Seven strictly correlated electrons in a dome-shaped dot with a dome-shaped core

In the continuous plane, seven electrons have a density ρ that is the sum of a part ∝ (1 − r²/4) for r < 2, holding 0.5, and a part ∝ (1 − r²/16)^(3/2) for r < 4, holding 6.5. Pairs at distance d repel with w = exp(−d/2)/d. V is the least mean repulsion of any plan, a joint distribution of the 7 positions with density ρ.

Bounds on V are rounded outwards (lower ones down, upper ones up), and percentages come from the printed numbers unless stated otherwise.

A first bound uses only ∫r²ρ = 0.5·(4/3) + 6.5·(32/7) = 638/21. As Σ_{i<j} d² = 7Σ|r_i|² − |Σr_i|², the mean d² of the 21 pairs is at most (1/3)·(638/21) ≈ 10.1, and since w is falling and convex in d², V is at least 21 times w at that d²: V ≥ 1.34.

Upper bounds. The mean number N(r) within r is 1, 2, … at r = 0.913, 1.33, 1.70, 2.06, 2.45, 2.90. Cut ρ into 1400 thin annuli of equal weight, deal them into 200 equally likely configurations, optimize each one's angles and rotate it at random. Placing electrons at N(r) = t, 1 + t, 2 + t, … for 0 < t < 1 gives V ≤ 2.4110, the zigzag t, 2 − t, 2 + t, 4 − t, 4 + t, … gives 2.3749, and annealing the deal gives 2.3643 (6 s).

Lower bounds. Suppose w ≥ g = u(r) + u(r′) + Σ_{l≤L} K_l(r, r′) cos lθ at all radii and mutual angles θ, where each kernel K_l is positive semidefinite. Summed over all pairs and self-pairs, its term is a sum of squared multipole moments, which average at least those of ρ (zero for l > 0). So V ≥ 6∫ρu + ½∬ρρK₀ − ½Σ∫ρK_l(r, r). A semidefinite program finds g in 18 radial splines, and interval arithmetic checks it everywhere, lowering it slightly where needed. Gaps to the best plan are relative to its repulsion:
L | unknowns | V ≥ | gap | time | g at r = r′ = 1.9
0 | 171 | 1.2566 | 47% | 5 s | 0.0393
1 | 342 | 2.0148 | 15% | 5 s | 0.0940 + 0.0801 cos θ
2 | 513 | 2.2861 | 3.3% | 5 s | 0.1363 + 0.1396 cos θ + 0.0426 cos 2θ
3 | 684 | 2.3527 | 0.49% | 7 s | 0.1623 + 0.1779 cos θ + 0.0702 cos 2θ + 0.0176 cos 3θ
4 | 855 | 2.3571 | 0.30% | 10 s | 0.1705 + 0.1907 cos θ + 0.0799 cos 2θ + 0.0242 cos 3θ + 0.0036 cos 4θ
6 | 1197 | 2.3575 | 0.29% | 13 s | 0.1700 + 0.1904 cos θ + 0.0798 cos 2θ + 0.0237 cos 3θ + 0.0031 cos 4θ + 0.0001 cos 5θ + 0.0001 cos 6θ
8 | 1539 | 2.3576 | 0.28% | 17 s | 0.1699 + 0.1900 cos θ + 0.0791 cos 2θ + 0.0239 cos 3θ + 0.0033 cos 4θ + 0.0001 cos 5θ + 0.0002 cos 6θ + 0.0002 cos 7θ
Terms of g under 0.00005 in size are left out.

So 2.3576 ≤ V ≤ 2.3643. What follows is uncertified. In the best plan, multipole fluctuations account for 3% of the unrounded gap (l = 0), 20% (l = 1), 9% (l = 2), 2% (l = 3), 10% (l = 4), 4% (l = 5), 3% (l = 6) and 3% (l = 7). The rest is any other l, w − g on the plan's pairs, and discretization.

The bound's derivative approximates the Kantorovich potential v = δV/δρ; a trap −v would balance the repulsion. The last three columns are averages over the best plan, for an electron at r and for the count within r:
r | N(r) | ρ | v − v(3.5) | outward force | distance to nearest neighbour | count's variance
0.4 | 0.20 | 0.39 | 1.16 | 0.20 | 1.7 | 0.16
0.7 | 0.60 | 0.38 | 1.09 | 0.29 | 1.7 | 0.24
1 | 1.19 | 0.35 | 0.987 | 0.40 | 1.7 | 0.15
1.3 | 1.92 | 0.32 | 0.856 | 0.48 | 1.7 | 0.46
1.5 | 2.45 | 0.29 | 0.758 | 0.50 | 1.7 | 0.42
1.8 | 3.29 | 0.25 | 0.609 | 0.50 | 1.7 | 0.21
2 | 3.83 | 0.21 | 0.512 | 0.47 | 1.9 | 0.39
2.2 | 4.36 | 0.19 | 0.421 | 0.43 | 1.9 | 0.50
2.5 | 5.12 | 0.15 | 0.297 | 0.38 | 2.0 | 0.67
2.8 | 5.79 | 0.12 | 0.190 | 0.33 | 2.2 | 0.16
3.1 | 6.34 | 0.082 | 0.0994 | 0.28 | 2.2 | 0.23
3.5 | 6.83 | 0.037 | 0 | 0.23 | 2.6 | 0.14

How closely the rounded series for g follow w at r = r′ = 1.9:
θ | w | L = 1 | L = 2 | L = 4 | L = 8
15° | 1.5733 | 0.1714 | 0.3080 | 0.4428 | 0.4405
30° | 0.6218 | 0.1634 | 0.2785 | 0.3738 | 0.3719
45° | 0.3324 | 0.1506 | 0.2350 | 0.2846 | 0.2841
60° | 0.2035 | 0.1341 | 0.1848 | 0.1999 | 0.2002
75° | 0.1360 | 0.1147 | 0.1355 | 0.1353 | 0.1352
90° | 0.0971 | 0.0940 | 0.0937 | 0.0942 | 0.0939
105° | 0.0735 | 0.0733 | 0.0633 | 0.0709 | 0.0709
120° | 0.0586 | 0.0540 | 0.0452 | 0.0576 | 0.0577
150° | 0.0435 | 0.0246 | 0.0367 | 0.0435 | 0.0433
180° | 0.0394 | 0.0139 | 0.0393 | 0.0391 | 0.0383

Each program's dual is a relaxed pair distribution. In any plan 7 + 2⟨Σ_{i<j} cos lθ⟩ is a mean square, but these distributions need to keep it nonnegative only for l ≤ L:
l | L = 1 | L = 2 | L = 4 | L = 8 | plan
1 | 0.4 | 0.5 | 0.1 | 0.1 | 0.1
2 | −28 | 1.5 | 1.9 | 2.0 | 2.3
3 | 23 | −18 | 0.8 | 0.8 | 0.3
4 | 33 | 30 | 0.8 | 1.1 | 3
5 | −14 | 8 | 16 | 17 | 16
6 | −5 | 22 | 7 | 9 | 10

Some of the plan's configurations, as radii and angles from the outermost, with their repulsion before rounding:
3.6 at 0°, 2.2 at 180°, 2.0 at 248°, 2.0 at 111°, 1.5 at 316°, 1.5 at 43°, 0.29 at 181°: repulsion 2.42
3.4 at 0°, 2.4 at 167°, 2.3 at 238°, 1.8 at 100°, 1.6 at 304°, 1.2 at 30°, 0.49 at 193°: repulsion 2.38
3.3 at 0°, 2.5 at 148°, 2.5 at 223°, 1.8 at 83°, 1.7 at 288°, 1.0 at 8°, 0.64 at 184°: repulsion 2.36
3.1 at 0°, 2.7 at 146°, 2.5 at 223°, 1.7 at 82°, 1.6 at 287°, 0.95 at 7°, 0.76 at 181°: repulsion 2.32
2.9 at 0°, 2.9 at 166°, 2.7 at 243°, 1.8 at 103°, 1.4 at 300°, 1.0 at 35°, 0.86 at 193°: repulsion 2.33